Thermal magnetization of the spin-½ Ising antiferromagnet in a tilted field on the honeycomb lattice with two types of bond at T = 6

The infinite honeycomb lattice has sites A and B in each cell (x,y). With a bare letter meaning cell 0, the bonds of type 1 are the translates of A–B and A–B(−1,0); those of type 2 are the translates of A–B(0,−1). Each site has Pauli matrices X, Y, Z, and H is the sum of ZᵢZⱼ over bonds of type 1, 2 ZᵢZⱼ over bonds of type 2 and −Xᵢ − 2 Zᵢ over sites. Bound ⟨Z₁⟩, where spin 1 is on A, in any equilibrium state at temperature T = 6 that has all of H's symmetries.

Bounds are rounded outwards (lower ones down, upper ones up), unless marked "about". Gaps come from the printed numbers.

In equilibrium no local operator a can lower the free energy, which gives the energy–entropy balance ⟨a†[H,a]⟩/T ≥ ⟨a†a⟩ ln(⟨a†a⟩/⟨aa†⟩). The right side is convex, and so at least its tangent (1 + t)⟨a†a⟩ − c⟨aa†⟩ whenever c ≥ eᵗ.

Number the nearby sites 2 = B(0,−1), 3 = B, 4 = B(−1,0), 5 = A(0,−1), 6 = A(1,−1). Then [H, X₁] = 2iY₁Z₃ + 2iY₁Z₄ + 4iY₁Z₂ − 4iY₁ and [H, Z₁] = 2iY₁, and so on. Symmetry, with complex conjugation, reduces the averages needed below to m₁ = ⟨Z₁⟩, m₂ = ⟨X₁⟩, m₃ = ⟨X₁Z₂⟩, m₄ = ⟨Z₁Z₂⟩, m₅ = ⟨Z₁Z₃⟩, m₆ = ⟨X₁Z₃⟩, m₇ = ⟨Z₁Z₂Z₃⟩ and m₈ = ⟨Z₂Z₃⟩. Each inequality is scaled to whole numbers.

For a lower bound:
a = X₂ + iY₂ + Z₂ has ⟨a†a⟩ = 3 − 2m₁ + 2m₂, ⟨aa†⟩ = 3 + 2m₁ − 2m₂ and ⟨a†[H,a]⟩ = −4 + 22m₁ + 4m₃ − 8m₄ − 8m₅ + 4m₆, and with t = 1/4, c = 9/7 gives −47 + 734m₁ − 426m₂ + 56m₃ − 112m₄ − 112m₅ + 56m₆ ≥ 0.
a = X₂ + iY₂ − Z₁X₂ − iZ₁Y₂ has ⟨a†a⟩ = 4 − 8m₁ + 4m₄, ⟨aa†⟩ = 4 − 4m₄ and ⟨a†[H,a]⟩ = −32 + 80m₁ + 8m₂ − 8m₃ − 32m₄ − 16m₅ + 16m₇ − 16m₈, and with t = −1/4, c = 11/14 gives −109 + 406m₁ + 28m₂ − 28m₃ − 241m₄ − 56m₅ + 56m₇ − 56m₈ ≥ 0.
a = X₂ + iY₂ + Z₁X₂ + iZ₁Y₂ has ⟨a†a⟩ = 4 − 4m₄, ⟨aa†⟩ = 4 + 8m₁ + 4m₄ and ⟨a†[H,a]⟩ = 16m₁ + 8m₂ − 16m₅ − 16m₇ + 16m₈, and with t = 1/2, c = 5/3 gives 1 + 24m₁ + 2m₂ + 19m₄ − 4m₅ − 4m₇ + 4m₈ ≥ 0.
Added with weights 1, 7, 94, these make −716 + 5832m₁ − 42m₂ − 140m₃ − 13m₄ − 880m₅ + 56m₆ + 16m₇ − 16m₈ ≥ 0. As no m exceeds 1 in size, m₁ ≥ −149/1944, about −0.077.

For an upper bound:
a = X₂ − iY₂ has ⟨a†a⟩ = 2 + 2m₁, ⟨aa†⟩ = 2 − 2m₁ and ⟨a†[H,a]⟩ = 8 − 8m₁ + 2m₂ − 8m₄ − 8m₅, and with t = 1/2, c = 5/3 gives 5 − 23m₁ + m₂ − 4m₄ − 4m₅ ≥ 0.
The positive operator (1 − Z₂)(1 − Z₁) gives 1 − 2m₁ + m₄ ≥ 0.
The positive operator (1 − Z₃)(1 − Z₁) gives 1 − 2m₁ + m₅ ≥ 0.
Added with weights 1, 4, 4, these make 13 − 39m₁ + m₂ ≥ 0. As no m exceeds 1 in size, m₁ ≤ 14/39, about 0.359.

Imposing this for every a on k connected sites, at 12 equally spaced t up to ±1.1, with stationarity and positive density matrices on k + 1 sites, is a semidefinite program. Gaps are relative to the last interval's midpoint, 0.178.
k | shapes of k sites | unknown averages | m₁ ≥ | m₁ ≤ | gap | time
1 | 1 | 10 | −0.093 | 0.327 | 236% | 0.05 s
2 | 2 | 43 | 0.125 | 0.225 | 56% | 0.2 s
3 | 2 | 326 | 0.152 | 0.204 | 29% | 8 s

At k = 3, the range is [−0.987, 0.813] without the balance inequalities, [0.121, 0.285] with only the negative t, [0.123, 0.209] with only the positive t, and [0.148, 0.213] with four t up to ±0.9. Leaving out stationarity gives [0.146, 0.211]. At other temperatures, with the t spaced to suit, it is [0.068, 0.073] at T = 24, [0.112, 0.130] at T = 12, [0.142, 0.271] at T = 3 and [0.072, 0.315] at T = 3/2.